Band bottom of a base-centred orthorhombic array of quantum dots with space group Cmcm

A particle in the infinite continuum has H = −∇²/(4π²) + V. The cell is spanned by perpendicular vectors of lengths 1, 0.8 and 1.25, with the extra translation (1/2, 1/2, 0). With centres in fractional coordinates, V = −0.8 in balls of radius 0.23 centred at (0, 1/8, 3/4) and (0, 7/8, 1/4); and V = 0 elsewhere. Bound its least energy E₀.

Bounds are rounded outwards (lower ones down, upper ones up), and each term in a sum's upper bound is rounded up. Percentage widths come from the printed numbers.

The balls fill f = 4×(4π/3)×0.23³ ≈ 0.20386 of the cell. So ⟨V⟩ ≈ −0.163088, its variance is σ² ≈ 0.103873, and −0.8 ≤ E₀ ≤ −0.1630. Wave vectors are listed in the reciprocal basis, so exp(2πi G·r) is periodic for integers G = (h, j, l) with h + j even, and |G|² = h² + 1.5625j² + 0.64l². The ground state is periodic, and every wave but the constant has kinetic energy t = |G|² ≥ 0.64. Temple's bound is ⟨V⟩ − σ²/(0.64 − 0.8 − ⟨V⟩) ≥ −33.9, no better than min V. Capping all those t at 0.64 lowers H to 0.64 + V minus 0.64 times the projector on the constant. So E is a lower bound if 0.64 + V − E is positive, with harmonic mean at least 0.64. At E = −0.4129 that mean is 1/(0.20386/0.2529 + 0.79614/1.0529) ≈ 0.64011.

The Fourier coefficients are V(G) = V f F S, where F = 3(sin x − x cos x)/x³ at x = 2π|G| × radius, and S is the mean of exp(−2πi G·r) over the centres. Let w sum |V(G)|² over a set of equivalent G, so that by Parseval the w total σ². Among the first shells, it vanishes for (0, 0, 1), (2, 0, 1) and (0, 0, 3). Off the constant, H ≥ t − 0.8, so by the Schur complement any E below −0.16 with Σ w/(t − 0.8 − E) ≤ ⟨V⟩ − E is a lower bound. Try E = −0.1987, with F and w calculated from unrounded values:

G | count | t | x | F | S | w | w/(t − 0.6013) ≤
(0, 0, 2) | 2 | 2.56 | 2.31 | 0.558 | −1 | 0.01656 | 0.00846
(1, 1, 0) | 4 | 2.5625 | 2.31 | 0.558 | 0.707 | 0.01654 | 0.00844
(1, 1, 1) | 8 | 3.2025 | 2.59 | 0.473 | 0.707 | 0.02376 | 0.00914
(2, 0, 0) | 2 | 4 | 2.89 | 0.379 | 1 | 0.007631 | 0.00225
(1, 1, 2) | 8 | 5.1225 | 3.27 | 0.267 | −0.707 | 0.007587 | 0.00168

The remaining 0.0318, or 31% of σ², has t ≥ 6.25 and adds at most 0.00563. The total, 0.03560, is under ⟨V⟩ − E ≥ 0.03561, so E₀ ≥ −0.1987, which beats −0.4129.

In real space, cut out a ball of radius 0.32 around each dot, with a free (Neumann) wall, which can only lower the energy. These don't overlap, and H ≥ 0 between them. At E = −0.3194 the radial solution sin(qr)/r has q ≈ 4.356, no node, and u′/u ≈ −1.562 at r = 0.23. The outer solution, with decay rate 3.551 and no slope at the wall, has the lower value −1.563 there. Joined, they make a positive u with Hu ≥ Eu, so E₀ ≥ −0.3194, which is no better than −0.1987.

Now keep all waves below t = Λ, and write [g] for a function's matrix in them. Schur's bound subtracts ([V²] − [V]²)/(Λ − 0.8 − E) from [V]. Capping the kinetic energy at Λ replaces [V] by [1/(Λ + V − E)]⁻¹ − Λ + E, since a positive g is at least [1/g]⁻¹. Either way, E is a lower bound if t plus that matrix has no eigenvalue below E.

waves | Λ | Ritz (upper) | Schur | capped | width/(⟨V⟩ − E₀) | time
1 | 0.640 | −0.16 | −0.49 | −0.42 | 913% | 5 ms
17 | 4 | −0.185 | −0.203 | −0.201 | 56% | 4 ms
43 | 8.32 | −0.1906 | −0.1947 | −0.1945 | 14% | 7 ms
157 | 17.6 | −0.1911 | −0.1926 | −0.1926 | 5.3% | 34 ms
399 | 33.3 | −0.19145 | −0.19202 | −0.19201 | 2.0% | 0.2 s
979 | 61.6 | −0.19158 | −0.19180 | −0.19180 | 0.77% | 2.3 s

So −0.19180 ≤ E₀ ≤ −0.19158. The table's percentages take ⟨V⟩ − E₀ as 0.028492. From 157 waves on, the width falls about as Λ^−1.5. The Ritz state has kinetic energy 0.032, and 28% of its weight in the balls, which fill 20%.

Second-order perturbation theory has Σw/t ≈ 0.00647 + 0.00645 + 0.00742 + 0.00191 + 0.00148, plus at most 0.00509. Its energy, in [−0.1920, −0.1868], isn't placed on either side of E₀ by these bounds.

At other strengths:

V scaled by | ⟨V⟩ | capped, one wave | E₀ from 399 waves
−1 | 0.1631 | 0.0765 | [0.14044, 0.14087]
0.25 | −0.0408 | −0.0530 | [−0.04243, −0.04238]
1 | −0.1631 | −0.4129 | [−0.19201, −0.19145]
4 | −0.6524 | −2.7139 | [−1.257, −1.246]